Error bounds on the occupation of π₁₀ in theophylline

Theophylline, C₇H₈N₄O₂, has the SMILES Cn1c(=O)c2[nH]cnc2n(C)c1=O, whose order numbers its heavy atoms. Its heavy atoms are held planar, with these (x, y, z) in Å and their images under x → −x: C1 (0, 1.34, −2.68), N2 (0, 0.76, −1.33), C3 (0, 1.66, −0.23), O4 (0, 2.88, −0.36), C5 (0, 0.94, 1.01), N6 (0, 1.38, 2.32), C7 (0, 0.27, 3.10), N8 (0, −0.86, 2.40), C9 (0, −0.44, 1.10), N10 (0, −1.24, −0.02), C11 (0, −2.69, 0.11), C12 (0, −0.65, −1.28), O13 (0, −1.31, −2.31), H on C1 (0, 2.42, −2.57), H on C1 (0.89, 1.01, −3.23), H on C11 (0, −3.11, −0.90), H on C11 (−0.89, −3.02, 0.66). The other hydrogens lie on the outer bisectors, with N–H = 1.01 Å and C–H = 1.09 Å. π means odd in x. Ĥ is the Coulomb Hamiltonian of 18 π electrons (76 more are frozen) in 11 orbitals: π₁² π₂² π₃² π₄² π₅² π₆² π₇² π₈² π₉² of Hartree–Fock (RHF) in 6-31G, and the lowest 2 of the 6 virtual π combinations closest to the STO-3G space. Its rounded integrals define a finite-basis problem, not the continuum one. Energies are in mEh, with totals counted from E(RHF) = −636.998 Eh. The Fock levels are π₁ −698 (18% on N10), π₂ −637 (23% on N6), π₃ −627 (23% on C11), π₄ −552 (33% on O4), π₅ −550 (27% on H), π₆ −479 (23% on N6), π₇ −416 (33% on N8), π₈ −406 (47% on N2), π₉ −329 (32% on C5), π₁₀ 149 (25% on C3) and π₁₁ 227 (50% on C12). Percentages are uncertified weights of orbitals on atoms (all H together) and, below, of vectors in excitations i → a of the RHF determinant (only the largest are listed).

ψ is the lowest of 1210 ¹A′ states (in Cs), and A is the occupation of π₁₀, the number of electrons in that orbital. Operators are projected on these states. Enclose ⟨A⟩ in ψ from the means E, a and standard deviations σ, Δ of Ĥ, A in trial states φ: the normalized Møller–Plesset wavefunctions through a given order. A sharp floor under the second level may be used. Bounds are rounded outwards. Widths are taken from the printed bounds; other table entries, intermediate steps and diagnostics use unrounded values.

As an exception, ratios quoted in the text come from the printed numbers. Bounds on sin θ are rounded up, and the worst-case cos θ down.

The one-electron matrix of A has the rounded eigenvalues 0 (×10), 1. Filling the unrounded ones from either end with 9 pairs gives A₋ = 0 ≤ A ≤ A₊ = 2. The determinant is an eigenstate of A, with Δ = 0, and its σ² = 180² is 7.4% π₉² → π₁₀², 6.5% π₅² → π₁₁² and 6.3% π₄² → π₁₀². The second ¹A′ level (85% π₉ → π₁₀), rounded down, is β = 264. A verified Cholesky factorization of Ĥ − β plus a rank-one term proves that only ψ lies below it (this step needs the whole matrix, and is not timed below).

Write ψ = φ cos θ + χ sin θ, with χ ⊥ φ. Any admixture of levels above β adds to the spread of φ's energy, so (Temple, Eckart) tan θ ≤ σ/(β − E), which for order 1 is 51.34/(264 + 28.9): at worst, sin θ = 0.1727 and cos θ = 0.9849. If B ⪰ 0 has mean b in φ, Cauchy–Schwarz gives ⟨B⟩ ≥ ⟨ψ|B|φ⟩²/b ≥ (b cos θ − Δ sin θ)²/b for a positive bracket (Weinhold). Here a = 0.019 and Δ = 0.1855. For B = A the bracket is 0.019×0.9849 − 0.1855×0.1727 = −0.013, which adds nothing to A₋. For B = 2 − A the bracket is 1.981×0.9849 − 0.1855×0.1727 = 1.919, so ⟨A⟩ ≤ 2 − 1.919²/1.981 ≈ 0.15.

The same steps for each trial state, with the milliseconds taken to find it, give:
φ | dimension | ms | E | σ | a | Δ | sin θ ≤ | lower | upper
RHF | 1 | <0.1 | 0.0 | 180 | 0.000 | 0 | 0.564 | A₋ | 0.64
order 1 | 190 | 1 | −28.9 | 51.3 | 0.019 | 0.185 | 0.173 | A₋ | 0.15
order 2 | 1210 | 2 | −31.6 | 18.9 | 0.027 | 0.223 | 0.0640 | 0.006 | 0.064
order 3 | 1210 | 2 | −31.9 | 7.90 | 0.031 | 0.236 | 0.0267 | 0.019 | 0.045
order 4 | 1210 | 3 | −32.0 | 3.44 | 0.032 | 0.240 | 0.0117 | 0.026 | 0.038
order 6 | 1210 | 4 | −32.0 | 0.672 | 0.0328 | 0.243 | 0.00227 | 0.0317 | 0.0340
order 8 | 1210 | 5 | −32.0 | 0.130 | 0.03289 | 0.243 | 0.000440 | 0.03267 | 0.03311

The width at order 8 is 1.3% of 0.0329, the distance from RHF's 0 to the uncertified true 0.0329.

Diagonalization (uncertified) gives E₀ = −32.03 and ⟨A⟩ = 0.032906, and locates the slack. For some of the trial states, the table compares the bound on sin θ that an exact E₀ would allow with the true value, and then shows what the error χ is made of and how much it changes ⟨A⟩:
φ | E − E₀ | Eckart's √((E − E₀)/(β − E₀)) | true sin θ | χ | cosine of χ and (A − a)φ | linear term, sin 2θ ⟨χ, Aφ⟩ | ⟨A⟩ − a
order 1 | 3.1 | 0.11 | 0.068 | 58% doubles | 0.43 | 0.011 | 0.014
order 2 | 0.48 | 0.041 | 0.028 | 45% doubles | 0.39 | 0.0049 | 0.0054
order 3 | 0.083 | 0.017 | 0.012 | 41% singles | 0.35 | 0.0019 | 0.0020
order 4 | 0.015 | 0.0072 | 0.0050 | 39% doubles | 0.31 | 0.00074 | 0.00076
order 6 | 0.00054 | 0.0014 | 0.00092 | 39% doubles | 0.25 | 0.00011 | 0.00011

At order 2, the bound on sin θ is 2.3 times the truth: it allows for an error only 296 above E₀, while the root-mean-square excitation is 679.

With order 8's sin θ ≤ 0.000440, other observables are bounded too:
observable | range | RHF | a | Δ | lower | upper
dipole moment μ_y, Σqy over all charges q, about the centre of nuclear charge (in D) | [−43.7, 36.3] | 0.597 | 0.573 | 6.60 | 0.567 | 0.579
kinetic energy, ½Σp² over the 18 active electrons (in Eh) | [24.7, 32.09] | 25.9126 | 25.8977 | 1.05 | 25.8968 | 25.8987